The best order of 7 unequal ions in a linear harmonic trap

7 classical particles move on the x axis: 1 of kind A (charge q = 1, trap energy 0.5x² + 0.1x), 1 of kind B (charge q = 1, trap energy 0.5x²), 2 of kind C (charge q = 3, trap energy 1.5x² − 0.3x) and 3 of kind D (charge q = 4, trap energy 2x²). A pair at distance r adds qq′/r. Find the order in the ground state, and enclose its energy E₀.

Bounds, including the cost of other orders, are rounded outwards (lower ones down, upper ones up), and the closest rival's energy down and its slack up. Percentages come from the printed bounds.

In a fixed order each pair energy is convex in x′ − x, so it lies above its tangent at trial positions, a constant force qq′/r². The particles then decouple. With G the net force on one from the others and the linear term, minimizing kx²/2 − Gx, where k = q, gives E ≥ E_trial − Σ (kx − G)²/(2k) for that whole order. Take ABDDDCC at −3.78, −3.02, −1.96, −0.62, 0.65, 1.87, 3.13. For each later particle, a row gives the distance, the pair energy and the force on that particle.
A₁ | 0.76, 1.316, 1.731 | 1.82, 2.198, 1.208 | 3.16, 1.266, 0.401 | 4.43, 0.903, 0.204 | 5.65, 0.531, 0.094 | 6.91, 0.434, 0.063
B₂ | 1.06, 3.774, 3.56 | 2.4, 1.667, 0.694 | 3.67, 1.09, 0.297 | 4.89, 0.613, 0.125 | 6.15, 0.488, 0.079
D₃ | 1.34, 11.94, 8.911 | 2.61, 6.13, 2.349 | 3.83, 3.133, 0.818 | 5.09, 2.358, 0.463
D₄ | 1.27, 12.598, 9.92 | 2.49, 4.819, 1.935 | 3.75, 3.2, 0.853
D₅ | 1.22, 9.836, 8.062 | 2.48, 4.839, 1.951
C₆ | 1.26, 7.143, 5.669
particle | G | kx | slack
A₁ | −3.801 | −3.78 | 0.00022
B₂ | −3.024 | −3.02 | 8.0×10⁻⁶
D₃ | −7.773 | −7.84 | 0.00056
D₄ | −2.702 | −2.48 | 0.0062
D₅ | 2.757 | 2.6 | 0.0031
C₆ | 5.665 | 5.61 | 0.00050
C₇ | 9.378 | 9.39 | 2.4×10⁻⁵
The rows' pair energies sum to 6.648 + 7.632 + 23.561 + 20.617 + 14.675 + 7.143, and the trap adds 39.064. The minimum for ABDDDCC is therefore in [119.329, 119.340].

trial for ABDDDCC | lower | upper | gap/E₀
equal spacing 1.2 from −4.1, matched to the equilibrium | 114.8 | 120.4 | 4.7%
equilibrium rounded to 0.1 | 118.56 | 119.43 | 0.73%
equilibrium rounded to 0.01 | 119.329 | 119.340 | 0.0092%
equilibrium rounded to 0.001 | 119.338631 | 119.338709 | 6.5×10⁻⁵%

The closest rival, BADDDCC, taken at −3.77, −3.03, −1.96, −0.62, 0.65, 1.87, 3.13, has the unbalanced forces −0.0423, 0.0743, 0.0141, −0.2263, 0.1555, 0.0562, −0.0114, so it can't go below its energy less its slack, 119.4153 − 0.0137 = 119.4016. Certifying all 420 orders at their equilibria, in interval arithmetic, took 0.7 s. The table has the lowest 14 and the highest two.
rank | order | spacings | E, at least
1 | ABDDDCC | 0.76, 1.06, 1.34, 1.28, 1.22, 1.26 | 119.338701
2 | BADDDCC | 0.75, 1.07, 1.34, 1.28, 1.22, 1.26 | 119.4141
3 | ADDDCCB | 1.27, 1.39, 1.28, 1.19, 1.17, 1.09 | 119.441
4 | ADBDDCC | 1.25, 0.93, 0.89, 1.27, 1.22, 1.26 | 119.924
5 | ABDDCDC | 0.76, 1.06, 1.33, 1.16, 1.18, 1.39 | 119.955
6 | ADDCDCB | 1.27, 1.38, 1.17, 1.16, 1.30, 1.10 | 119.965
7 | ADDDCBC | 1.27, 1.39, 1.28, 1.18, 0.82, 0.90 | 119.974
8 | BADDCDC | 0.75, 1.06, 1.33, 1.16, 1.18, 1.39 | 120.030
9 | ADDDBCC | 1.26, 1.38, 1.27, 0.86, 0.79, 1.24 | 120.067
10 | ADDBDCC | 1.26, 1.37, 0.85, 0.85, 1.21, 1.25 | 120.124
11 | BDADDCC | 1.23, 0.92, 0.89, 1.27, 1.22, 1.26 | 120.141
12 | BDDDCCA | 1.25, 1.38, 1.28, 1.19, 1.16, 1.08 | 120.177
13 | ADCDDCB | 1.26, 1.26, 1.16, 1.28, 1.30, 1.10 | 120.265
14 | ABDCDDC | 0.76, 1.06, 1.21, 1.15, 1.31, 1.40 | 120.323
419 | DCCABDD | 1.30, 1.03, 0.69, 0.47, 0.81, 1.42 | 125.02
420 | DCCBADD | 1.30, 1.03, 0.69, 0.47, 0.81, 1.42 | 125.07
The first equilibrium's energy is at most 119.338702. So 119.338701 ≤ E₀ ≤ 119.338702, and the ground state is ABDDDCC. Any other order costs at least 0.075 more, about 0.063% of E₀.